The quadrupole moment Θ_xx of the fluorenone radical anion from density matrices under an energy cap

The fluorenone radical anion, C₁₃H₈O⁻, has the SMILES O=C1c2ccccc2-c2ccccc12 when neutral, whose order numbers its heavy atoms. It is held planar, with these (y, z) in Å and their images under y → −y: O1 (0, −3.09), C2 (0, −1.83), C3 (−1.16, −0.93), C4 (−2.53, −1.23), C5 (−3.46, −0.20), C6 (−3.04, 1.15), C7 (−1.67, 1.47), C8 (−0.73, 0.44). Hydrogens lie on the outer bisectors, with C–H = 1.09 Å. Ĥ is the Coulomb Hamiltonian of 7 of its 15 valence π electrons (88 electrons in all are frozen) in 8 orbitals: π₅² π₆² π₇² π₈¹ of Hartree–Fock (ROHF) in 6-31G, and the lowest 4 of the 6 virtual π combinations closest to the STO-3G space. Its rounded integrals define a finite-basis problem, not the continuum one. Energies are in mEh, with totals counted from E(ROHF) = −571.604 Eh. The spin-averaged Fock levels are π₅ −193, π₆ −187 (17% on O1), π₇ −136, π₈ 103 (31% on O1), π₉ 336 (16% each on C10 and C7), π₁₀ 368, π₁₁ 431 (16% each on C12 and C5) and π₁₂ 468 (19% on C2). Percentages are uncertified weights of orbitals on atoms and, below, of vectors in excitations i → a of the ROHF determinant (only the largest are listed).

ψ is the lowest of 1176 ²B₁ states (in C₂v), and A is the quadrupole moment Θ_xx, ½Σq(3x² − r²) over all charges q, about the centre of nuclear charge (in ea₀²). Operators are projected on these states. Enclose ⟨A⟩ in ψ by semidefinite programs over the 580 elements of the spin-averaged one- and two-electron density matrices, given the electron number N, the spin S and an upper bound U on the energy. Only the mean of S² is imposed, which is weaker than working in the state of largest S_z. Bounds are rounded outwards. Widths are taken from the printed bounds; other table entries, intermediate steps and diagnostics use unrounded values.

The one-electron matrix of A has the rounded eigenvalues 4.02, 6.58, 6.82, 7.72, 12.22, 15.05, 17.25, 17.45, and the nuclei and frozen electrons add −63.58. Filling the unrounded ones from either end with 4 up spins and 3 down spins gives A₋ = −21.1 ≤ A ≤ A₊ = 48.2. Shell by shell, ROHF gives −63.575 (nuclei and frozen electrons) + 2×10.813 (π₅) + 2×11.385 (π₆) + 2×9.088 (π₇) + 8.133 (π₈) ≈ 7.13. Every state has ⟨O†O⟩ ≥ 0 for O ~ aa (D), a†a† (Q) and a†a (G), and ⟨O†O + OO†⟩ ≥ 0 for aaa (T1) and a†aa (T2). For O ~ a†a that keep its spin and spatial symmetry, the eigenstate ψ also obeys 12 Brillouin equations ⟨[Ĥ, O]⟩ = 0 (B) and, being the lowest, stability, ⟨[O†, [Ĥ, O]]⟩ ≥ 0 (St). So ⟨A⟩ lies between the extremes of A over all density matrices that pass these tests and have ⟨Ĥ⟩ ≤ U; no gap is needed. With U = −41.71, from full CI, verified dual solutions give these intervals, whose widths are in units of 0.153, the distance from ROHF's 7.130 to the uncertified true 7.283:
conditions | largest block | seconds | energy ≥ | ⟨A⟩ | width
D and occupations ≤ 2 | 20 | 0.45 | −1003 | [−18.4, 47.0] | 430
DQ | 20 | 0.50 | −259 | [−2.6, 22.7] | 170
DQG | 32 | 1.6 | −57 | [3.5, 11.5] | 52
DQG + B | 32 | 1.3 | −57 | [6.6, 8.5] | 12
DQG + T1 + T2 | 256 | 71 | −45.0 | [5.4, 9.2] | 25
DQG + T1 + T2 + B | 256 | 56 | −45.0 | [7.01, 7.68] | 4.4

B removes 76% of the DQG width. It cannot raise the energy bound, since the relaxed set is closed under orbital rotations. T1 and T2 take the distance from that bound to U from 15.29 to 3.29, for which a square-root law predicts a width of 8×√(3.29/15.29) ≈ 3.7; it is 3.8. Keeping occupations between 0 and 2, DQG + B gives [6.4, 9.1] without D, [6.5, 8.6] without Q and [4.1, 20.3] without G.

On states of this N and S, with the squares O†O sorted by O's spin, the DQG certificates read, with rounded multipliers, A − 3.5 ⪰ 0.134(U − Ĥ) + squares, whose mean in ψ includes 57% from singlet G, 19% from triplet G and 13% from singlet D; and 11.5 − A ⪰ 0.137(U − Ĥ) + squares, whose mean in ψ includes 58% from singlet G, 19% from triplet G and 14% from singlet D. DQG's extreme one-electron density matrices (uncertified) differ most in:
element | of A | at the minimum | in ψ | at the maximum
π₇–π₁₁ | 4.89 | −0.102 | 0.008 | 0.133
π₅–π₁₀ | 4.88 | −0.117 | −0.0003 | 0.111
π₆–π₁₂ | 4.41 | −0.103 | −0.004 | 0.097
π₇–π₁₀ | 2.22 | −0.051 | 0.004 | 0.058
The minimum has |⟨[Ĥ, O]⟩| = 140 for the rotation of π₇ into π₁₁, and a violated doublet T2 condition, led by a†(π₈) a(π₉) a(π₅). The maximum has |⟨[Ĥ, O]⟩| = 140 for the rotation of π₇ into π₁₁, and a violated doublet T2 condition, led by a†(π₇) a(π₆) a(π₈).

Looser caps give these intervals, beside the extremes over genuine states under the same cap:
cap U | all ²B₁ states (uncertified) | DQG | DQG + B | DQG + B + St
none | – | [−21.1, 48.2] | [−6.0, 35.7] | [−0.3, 23.9]
0 (ROHF) | [0.7, 14.1] | [−0.2, 15.3] | [5.9, 9.7] | [5.9, 9.7]
−40.0 (CISD) | [5.9, 8.7] | [3.3, 11.7] | [6.6, 8.5] | [6.6, 8.5]
−41.71 (full CI) | [7.20, 7.37] | [3.5, 11.5] | [6.6, 8.5] | [6.6, 8.5]

Under the ROHF and CISD caps, DQG + B gives a narrower interval than perfect knowledge of which density matrices belong to states would. With no cap, B and St leave 35% of DQG's interval, and B alone 60%. Every interval contains the ROHF value, 7.1304, so the direction of the correlation shift is not decided. ⟨A⟩ is positive, as DQG is the first to prove.